A one-dimensional mixture of three Bose gases and one Fermi gas with contact repulsion

Spinless particles fill an infinite line, with ħ = 1, total density 1 and pair potentials λc δ(x − x′). We bound the ground-state energy per particle, E, at λ = 0.05, 0.2, 1 and 5.

Species | Density | Mass | c with A | c with B | c with C | c with D
A (boson) | 0.4 | 1 | 4 | 2 | 0 | 1
B (boson) | 0.1 | 1 | 2 | 3 | 3 | 2
C (boson) | 0.4 | 1 | 0 | 3 | 4 | 2
D (fermion) | 0.1 | 1 | 1 | 2 | 2 | –

Bounds on E and e(γ) are rounded outwards (lower ones down, upper ones up). Gaps come from the printed numbers.

A Lieb–Liniger gas of density n, inverse mass μ and coupling g has the energy density μn³e(γ)/2, with γ = g/(μn). Here e rises from γ at weak coupling to π²/3, and is enclosed from its integral equation, at the unrounded γ. The lowest state of any symmetry is bosonic, so this is a lower bound for any set of species that share μ and g. Split H into such pieces, where the μ's of those that hold a species add to at most its 1/mass, and the g's of those that hold a pair to at most its λc. The pieces' energies add to a lower bound. Like fermions never meet, so their coupling counts as ∞.

λ | Piece | n | μ | g | γ | e(γ) ≥ | Energy
0.05 | BCD | 0.6 | 0.5 | 0.1 | 0.333 | 0.2588 | 0.01398
0.05 | AB | 0.5 | 0.27 | 0.044 | 0.326 | 0.2537 | 0.00428
0.05 | AD | 0.5 | 0.21 | 0.05 | 0.476 | 0.3512 | 0.00461
0.05 | BC | 0.5 | 0.04 | 0.006 | 0.300 | 0.2360 | 0.00059
0.05 | A | 0.4 | 0.52 | 0.106 | 0.510 | 0.3718 | 0.00619
0.05 | C | 0.4 | 0.46 | 0.094 | 0.511 | 0.3726 | 0.00548
0.05 | D | 0.1 | 0.29 | ∞ | ∞ | 3.289 | 0.00048
So E ≥ 0.0356. Unused coupling: AB 0.056, BC 0.044.
0.2 | ABD | 0.6 | 0.33 | 0.2 | 1.01 | 0.6440 | 0.02295
0.2 | BCD | 0.6 | 0.33 | 0.2 | 1.01 | 0.6440 | 0.02295
0.2 | AB | 0.5 | 0.25 | 0.175 | 1.40 | 0.8207 | 0.01282
0.2 | BC | 0.5 | 0.037 | 0.0245 | 1.32 | 0.7884 | 0.00182
0.2 | CD | 0.5 | 0.26 | 0.2 | 1.54 | 0.8778 | 0.01426
0.2 | A | 0.4 | 0.42 | 0.425 | 2.53 | 1.220 | 0.01640
0.2 | B | 0.1 | 0.053 | 0.0005 | 0.0943 | 0.08261 | 2×10⁻⁶
0.2 | C | 0.4 | 0.373 | 0.3755 | 2.52 | 1.216 | 0.01451
0.2 | D | 0.1 | 0.08 | ∞ | ∞ | 3.289 | 0.00013
So E ≥ 0.1058. Unused coupling: AB 0.025, BC 0.3755.
1 | ABD | 0.6 | 0.36 | 1 | 4.63 | 1.705 | 0.0663
1 | BCD | 0.6 | 0.36 | 1 | 4.63 | 1.705 | 0.0663
1 | AB | 0.5 | 0.278 | 1 | 7.19 | 2.063 | 0.0358
1 | CD | 0.5 | 0.278 | 1 | 7.19 | 2.063 | 0.0358
1 | A | 0.4 | 0.362 | 2 | 13.8 | 2.523 | 0.0292
1 | C | 0.4 | 0.362 | 2 | 13.8 | 2.523 | 0.0292
1 | D | 0.1 | 0.002 | ∞ | ∞ | 3.289 | 3×10⁻⁶
So E ≥ 0.262. Unused coupling: BC 2.
5 | ABD | 0.6 | 0.35 | 4.5 | 21.4 | 2.756 | 0.1042
5 | BCD | 0.6 | 0.41 | 5.46 | 22.2 | 2.772 | 0.1227
5 | AB | 0.5 | 0.24 | 5 | 41.7 | 2.996 | 0.0449
5 | AD | 0.5 | 0.022 | 0.46 | 41.8 | 2.997 | 0.0041
5 | CD | 0.5 | 0.218 | 4.54 | 41.7 | 2.996 | 0.0408
5 | A | 0.4 | 0.388 | 10.04 | 64.7 | 3.095 | 0.0384
5 | C | 0.4 | 0.372 | 10 | 67.2 | 3.102 | 0.0369
So E ≥ 0.392. Unused coupling: AB 0.5, AD 0.04, BB 0.04, BC 9.54, BD 0.04.

From above, a group of species shares one Lieb–Liniger wavefunction, with μ averaged over its particles and g over its pairs. Groups that overlap are independent, and add the mean field λc n n′ for each two of their species. Separate domains divide the line; n is then the density inside one, and its energy is weighted by its share.

λ | Group | Domain (share) | n | μ | g | γ | e(γ) ≤ | Energy
0.05 | A | 1 (0.88) | 5/11 | 1 | 0.2 | 0.440 | 0.3286 | 0.01358
0.05 | C | 1 (0.88) | 5/11 | 1 | 0.2 | 0.440 | 0.3286 | 0.01358
0.05 | D | 1 (0.88) | 5/44 | 1 | ∞ | ∞ | 3.290 | 0.00212
0.05 | B | 2 (0.12) | 5/6 | 1 | 0.15 | 0.180 | 0.1497 | 0.00520
Mean field adds 0.00682, so E ≤ 0.0413.
0.2 | A | 1 (0.87) | 40/87 | 1 | 0.8 | 1.74 | 0.95639 | 0.040434
0.2 | C | 1 (0.87) | 40/87 | 1 | 0.8 | 1.74 | 0.95639 | 0.040434
0.2 | D | 1 (0.87) | 10/87 | 1 | ∞ | ∞ | 3.2899 | 0.002173
0.2 | B | 2 (0.13) | 10/13 | 1 | 0.6 | 0.780 | 0.52647 | 0.015576
Mean field adds 0.027586, so E ≤ 0.1263.
1 | A | 1 (0.73) | 40/73 | 1 | 4 | 7.30 | 2.076 | 0.1247
1 | C | 1 (0.73) | 40/73 | 1 | 4 | 7.30 | 2.076 | 0.1247
1 | B | 2 (0.27) | 10/27 | 1 | 3 | 8.10 | 2.156 | 0.0148
1 | D | 2 (0.27) | 10/27 | 1 | ∞ | ∞ | 3.290 | 0.0226
Mean field adds 0.0741, so E ≤ 0.361.
5 | A | 1 (0.71) | 40/71 | 1 | 20 | 35.5 | 2.950 | 0.1873
5 | C | 1 (0.71) | 40/71 | 1 | 20 | 35.5 | 2.950 | 0.1873
5 | B | 2 (0.14) | 5/7 | 1 | 15 | 21.0 | 2.748 | 0.0701
5 | D | 3 (0.15) | 2/3 | 1 | ∞ | ∞ | 3.290 | 0.0731
So E ≤ 0.518.

Method | λ = 0.05 | λ = 0.2 | λ = 1 | λ = 5
E ≥, pieces of one species (0.04 s per λ) | 0.0254 | 0.0698 | 0.150 | 0.197
E ≥, pieces of up to two species (0.09 s) | 0.0347 | 0.1020 | 0.243 | 0.361
E ≥, pieces of up to three species (0.1 s) | 0.0356 | 0.1058 | 0.262 | 0.392
E ≥, pieces of up to four species (0.1 s) | 0.0356 | 0.1058 | 0.262 | 0.392
E ≤, all independent | 0.0425 | 0.1379 | 0.491 | 1.898
E ≤, one group | 1.6450 | 1.6450 | 1.645 | 1.645
E ≤, all apart | 0.1130 | 0.3127 | 0.834 | 1.380
E ≤, best grouping | 0.0413 | 0.1263 | 0.361 | 0.518
best gap/upper bound | 14% | 16% | 27% | 24%